Four bosons in a double well, in one dimension

Four bosons (ħ = m = 1) move in the continuum on the whole line, in the potential v(x) = −4 exp(−(x + 1.5)²) − 4.5 exp(−(x − 1.5)²). They have the softened dipolar repulsion w(r) = 1/(r² + 0.5625)^(3/2). E is the lowest level, and E′ the second level.

Bounds, including those on v, orbital energies and Onsager's cost, are rounded outwards (lower ones down, upper ones up). Gaps come from the printed numbers.

Cutting the line at ±8 with Neumann conditions can only lower E, and v ≥ −0.001 outside. With one, two, three or four particles out there, their repulsion dropped and the rest bounded as below, the energy is at least −7.794 − 0.001 = −7.795, −5.936 − 2 × 0.001 = −5.938, −3.199 − 3 × 0.001 = −3.202 or −4 × 0.001 = −0.004. So a lower bound for |x| < 8 holds on the whole line, up to −7.795.

Inside the cuts, orbitals 1 to 7 have energies of at least −3.199, −2.784, −1.157, −0.687, 0.007, 0.041, 0.154. Dropping w gives E ≥ −4 × 3.199 = −12.796.

Onsager: w is positive definite, so the four particles with countercharges 1 and 1.3 at −1.5 and 1.5 have energy ≥ 0, self-terms included. In place of their repulsion, v gains w(|x + 1.5|) + 1.3w(|x − 1.5|), at a cost of ½(4 + 1² + 1.3²)w(0) + 1.3w(3) ≤ 7.973. The new levels inside the cuts give E ≥ −4 × 1.218 − 7.973 = −12.845, worse than dropping w.

A preliminary trial state gives E ≤ −9.12. Bazley's inequality w ≥ P[P(w + c)⁻¹P]⁻¹P − c holds for any projection P and shift c > 0. If P keeps the orbital products with energy under the cutoff −9.12 + 6c, all others stay at or above −9.12, and a finite matrix gives the bound. Projected singly, the pairs in the orbitals (1,1,1,1), even or odd under exchange, would trade means for harmonic means:
pair | number | ⟨w⟩ | 1/⟨1/(w + 0.2)⟩ − 0.2
(1,1) even | 6 | 1.417 | 0.966
First order is about −12.796 + 6 × 1.417 ≈ −4.294. The cutoff −7.92 keeps 40 states and gives −9.638. The best trial state's main configurations in the first eight orbitals have these uncertified weights.
orbitals | energy | in that matrix's lowest state | in the best trial state (hard-wall orbitals)
(1,1,2,2) | −2 × 3.199 − 2 × 2.784 = −11.966 | 0.8963 | 0.8409
(1,1,1,2) | −3 × 3.199 − 2.784 = −12.381 | 0.0771 | 0.0901
(1,1,2,5) | −2 × 3.199 − 2.784 + 0.007 = −9.175 | 0.0017 | 0.0101
(1,1,2,7) | −2 × 3.199 − 2.784 + 0.154 = −9.028 | 0.0033 | 0.0065
(1,2,2,2) | −3.199 − 3 × 2.784 = −11.551 | 0.0076 | 0.0058
(1,1,4,4) | −2 × 3.199 − 2 × 0.687 = −7.772 | left out | 0.0046
(2,2,3,3) | −2 × 2.784 − 2 × 1.157 = −7.882 | left out | 0.0039
all others | – | 0.0140 | 0.0381

Rayleigh–Ritz with walls at ±8 gives upper bounds, and gaps are relative to w's effect, 3.64.
c | cutoff | Neumann states | lower | upper | gap | time
0.2 | −7.92 | 40 | −9.64 | −9.05 | 16% | 30 ms
0.5 | −6.12 | 101 | −9.35 | −9.12 | 6.3% | 40 ms
1 | −3.12 | 406 | −9.226 | −9.151 | 2.1% | 0.10 s
1.5 | −0.12 | 1230 | −9.191 | −9.160 | 0.85% | 0.60 s
So −9.191 ≤ E ≤ −9.160. The trial state has ⟨Σw⟩ ≈ 2.60 and largest natural occupations 2.539, 1.410, 0.026, 0.020, with 1.97 and 2.03 particles nearest to x = −1.5 and 1.5.

The same method encloses the other state.
state | bound without w (inside the cuts) | main orbitals and weight | lower | upper | minus E
second level | −12.381 | (1,1,1,2), 72% | −8.450 | −8.416 | [0.710, 0.775]

Other repulsions give:
w | E | E′ − E
0.1/(r² + 0.5625)^(3/2) | [−12.0056, −12.0031] | [0.1107, 0.1159]
0.25/(r² + 0.5625)^(3/2) | [−11.3543, −11.3469] | [0.1659, 0.1804]
0.5/(r² + 0.5625)^(3/2) | [−10.571, −10.529] | [0.246, 0.339]
1.5/(r² + 0.5625)^(3/2) | [−7.999, −7.922] | [0.732, 1.019]